Levels of the one-dimensional well sech⁴(x) − sech⁶(x), from integrals of the potential

On the whole line, H = −d²/dx² − g v(x), with v = sech⁴(x) − sech⁶(x). Write its levels as −κ², with κ₁ > κ₂ > …. Bound κ₁ for g = 1.5, 5, 11, 20, 40 and 100, using only integrals of v and its derivatives. Relative errors are in brackets.

Bounds are rounded outwards (lower ones down, upper ones up). Percentages come from the printed numbers.

The Faddeev–Zakharov trace identities say that Σκ = I₁ + m₀, Σκ³ = I₃ − 3m₂, Σκ⁵ = I₅ + 5m₄ and Σκ⁷ = I₇ − 7m₆. The I are the Korteweg–de Vries integrals below, and mₙ = −∫₀^∞ kⁿ ln|t(k)| dk/π, where t is the transmission amplitude. Since |t| ≤ 1, the mₙ are moments of a positive measure, and dropping them gives bounds that alternate in direction.

Here v′ = 2(3 sech²(x) − 2) tanh(x) sech⁴(x) and v″ = 2(−2 + 10 tanh²(x) + 3 sech²(x) − 21 sech²(x) tanh²(x)) sech⁴(x). Over the whole line, and enclosed in interval arithmetic,
∫v = 4/15 ≈ 0.2666667
∫v² = 32/1155 ≈ 0.027705628
∫v³ = 512/153153 ≈ 0.0033430622
∫v⁴ = 4096/9561123 ≈ 0.0004284016
∫v′² = 512/4095 ≈ 0.12503053
∫vv′² = 8192/855855 ≈ 0.009571715
∫v″² = 8192/3465 ≈ 2.36421356

I₁ = (1/4)∫gv ≈ 0.06666667g
I₃ = (3/16)∫g²v² ≈ 0.005194805g²
I₅ = (5/32)∫(g³v³ − g²v′²/2) ≈ 0.0005223535g³ − 0.009768010g²
I₇ = (35/256)∫(g⁴v⁴ − 2g³vv′² + g²v″²/5) ≈ 0.00005857053g⁴ − 0.002617266g³ + 0.06464646g²

For g ≤ 11 there is exactly one level: I₁ > 0 requires one, a wall at x = 0 removes at most one, and a validated node count finds none on either side of it. So κ₁ lies above I₁ and I₅^(1/5) (if I₅ > 0), and below I₃^(1/3) and I₇^(1/7). Cauchy–Schwarz does better: m₂² ≤ m₀m₄ raises the lower bound, and m₄² ≤ m₂m₆ lowers the upper one. Errors are measured from the middle of the node count's interval.
- g = 1.5: the four integrals are about 0.100000, 0.0116883, −0.0202151 and 0.136918. So κ₁ is above 0.100 (41%), and below 0.227 (34%) and 0.753 (344%). Cauchy–Schwarz leaves 0.103 (39%) to 0.209 (23%), and node counting gives 0.1694 < κ₁ < 0.1695.
- g = 5: the four integrals are about 0.333333, 0.129870, −0.178906 and 1.32561. So κ₁ is above 0.333 (25%), and below 0.507 (13%) and 1.042 (133%). Cauchy–Schwarz leaves 0.355 (21%) to 0.471 (5.4%), and node counting gives 0.4469 < κ₁ < 0.4470.
- g = 11: the four integrals are about 0.733333, 0.628571, −0.486677 and 5.19617. So κ₁ is above 0.733 (5.9%), and below 0.857 (10%) and 1.266 (62%). Cauchy–Schwarz leaves 0.760 (2.5%) to 0.802 (2.9%), and node counting gives 0.7792 < κ₁ < 0.7793.

With any number of levels, κ₁³ ≤ I₃, κ₁⁷ ≤ I₇ and κ₁² ≥ I₅/I₃. If κ₁³ has to exceed I₃/2, then κ₁⁵ + (I₃ − κ₁³)^(5/3) ≥ I₅ is stronger.
- g = 20: the four integrals are about 1.33333, 2.07792, 0.271624 and 14.2917. So κ₁ is below 1.28 (12%) and 1.47 (28%), and above 0.36 (69%). As I₁ exceeds the best upper bound, there are at least two levels. Node counting gives 1.147 < κ₁ < 1.148, and numerically κ ≈ 1.147 and 0.5126, whose cubes make up 79% of I₃.
- g = 40: the four integrals are about 2.66667, 8.31169, 17.8018 and 85.8699. So κ₁ is below 2.03 (16%) and 1.89 (7.8%), and above 1.46 (17%). As I₁ exceeds the best upper bound, there are at least two levels. Node counting gives 1.753 < κ₁ < 1.754, and numerically κ ≈ 1.754 and 1.329, whose cubes make up 93% of I₃.
- g = 100: the four integrals are about 6.66667, 51.9481, 424.673 and 3886.25. So κ₁ is below 3.74 (24%) and 3.26 (8.1%), and above 2.85 (5.5%). As I₁ exceeds twice the best upper bound, there are at least three levels. Node counting gives 3.015 < κ₁ < 3.016, and numerically κ ≈ 3.016, 2.838, 0.8959 and 0.04849, whose cubes make up 98% of I₃.